A moment hierarchy for spins 1/2 on a nonagonal prism

All 18 sites have spin s = 1/2. H = Σ J Sᵢ·Sⱼ over 27 bonds:
J = 1 on the path 1–2–…–9, the path 10–11–…–18, 1–9, 1–10, 2–11, 3–12, 4–13, 5–14, 6–15, 7–16, 8–17, 9–18, 10–18
It has 262,144 states and 36 site symmetries. Enclose its ground-state energy E₀.

Bounds are rounded outwards (lower ones down, upper ones up), and μ is rounded up. Gaps and percentages come from the printed bounds.

Luttinger–Tisza. The matrix J has det(x − J) = x²(x + 2)²(x − 1)(x − 3)(x³ − 3x² + 3)²(x³ + 3x² − 1)². Its lowest eigenvalue is about −2.8794 (2-fold), so J + μ ⪰ 0 for μ = 2.88. Then H + ½Σ μSᵢ² is a sum of squares, and E₀ ≥ −½Σ μ s(s+1) = −½(18×2.88×0.75) ≥ −19.440. With s² instead, unentangled states have ⟨H⟩ ≥ −6.480.

Or split H into solvable pieces and their symmetry images, and add up the minima. S(A) sums the spins on the sites A:
  0.5 S₁·S(2,9,10) ≥ −0.5×(1/2)×(3/2 + 1) = −0.625 [18 images]
Pairs in several pieces get their full J: 2×0.5 = 1 on 1–2, 1–10 (and pairs equivalent by symmetry). So E₀ ≥ −18×0.625 = −11.25. Luttinger–Tisza's optimum would make 0.5 S₁·S(2,9,10) ≈ −1.08, below its minimum.

Singlets on 1–10, 2–11, 3–12, 4–13, 5–14, 6–15, 7–16, 8–17, 9–18 give E₀ ≤ −9×0.75 = −6.75.

Matrix-product states of spin 0 keeping 10, 30 and 100 multiplets (0.8 s) certify E₀ ≤ −10.372, −10.379 and −10.379. From below, minimize ⟨H⟩ over moments that obey ⟨O†O⟩ ≥ 0 for O in a growing span of operators, and two commutator conditions that any ground state meets. Quadratics are Sᵢ·Sⱼ, Sᵢ×Sⱼ and the symmetric traceless tensors SᵢᵃSⱼᵇ. Gaps are relative to the best trial energy, −10.379:
  the identity and the 18 spins, which is Luttinger–Tisza with the best μ (9 moments, <0.1 s): E₀ ≥ −19.436, gap 87%
  + quadratics on the 27 bonds (53 moments, <0.1 s): E₀ ≥ −10.777, gap 3.8%
  + quadratics on 63 pairs within distance 2 (166 moments, 0.2 s): E₀ ≥ −10.685, gap 2.9%
  + quadratics on all 153 pairs (317 moments, 0.8 s): E₀ ≥ −10.476, gap 0.93%
  + ⟨[H, Sᵢ·Sⱼ×Sₖ]⟩ = 0 (317 moments, 0.7 s): E₀ ≥ −10.469, gap 0.87%
  + ⟨[O†, [H, O]]⟩ ≥ 0 (317 moments, 3 s): E₀ ≥ −10.441, gap 0.60%
  + Sᵢ(Sⱼ·Sₖ) and Sᵢ·Sⱼ×Sₖ on connected sites (767 moments, 4 s): E₀ ≥ −10.395, gap 0.15%
So −0.5775 ≤ E₀/18 ≤ −0.5766. Entanglement gains at least −6.48 + 10.379 = 3.899, and the enclosure's width, 0.016, is 0.41% of that.

The quadratics gain 8.96 in reaching −10.476. That bound falls to −10.594 (1% of the gain lost) without Sᵢ·Sⱼ, falls to −10.548 (under 1% of the gain lost) without Sᵢ×Sⱼ and falls to −10.486 (under 1% of the gain lost) without the tensors.

Uncertified mean ⟨Sᵢ·Sⱼ⟩ in the last relaxation (trial state in brackets), for 135 of the 153 pairs:
  distance 1: −0.347 (−0.344) on 18 pairs like 1–2, −0.461 (−0.465) on 9 pairs like 1–10
  distance 2: 0.133 (0.130) on 18 pairs like 1–3, 0.210 (0.210) on 18 pairs like 1–11
  distance 3: −0.074 (−0.068) on 18 pairs like 1–4, −0.135 (−0.132) on 18 pairs like 1–12
  distance 4: 0.022 (0.020) on 18 pairs like 1–5
  distance 5: −0.023 (−0.021) on 18 pairs like 1–14
The pieces' gap of 8.4% arises as the trial state's unrounded correlations give 0.5 S₁·S(2,9,10) ≈ −0.58 against −0.625.

With ⟨H⟩ at most the trial energy, quadratics and commutators certify that in any ground state ⟨Sᵢ·Sⱼ⟩, averaged over the 18 pairs like 1–2, is in [−0.369, −0.337], below the unentangled limit −0.25. Likewise S(S+1) ≤ 0.5, so the total spin is 0.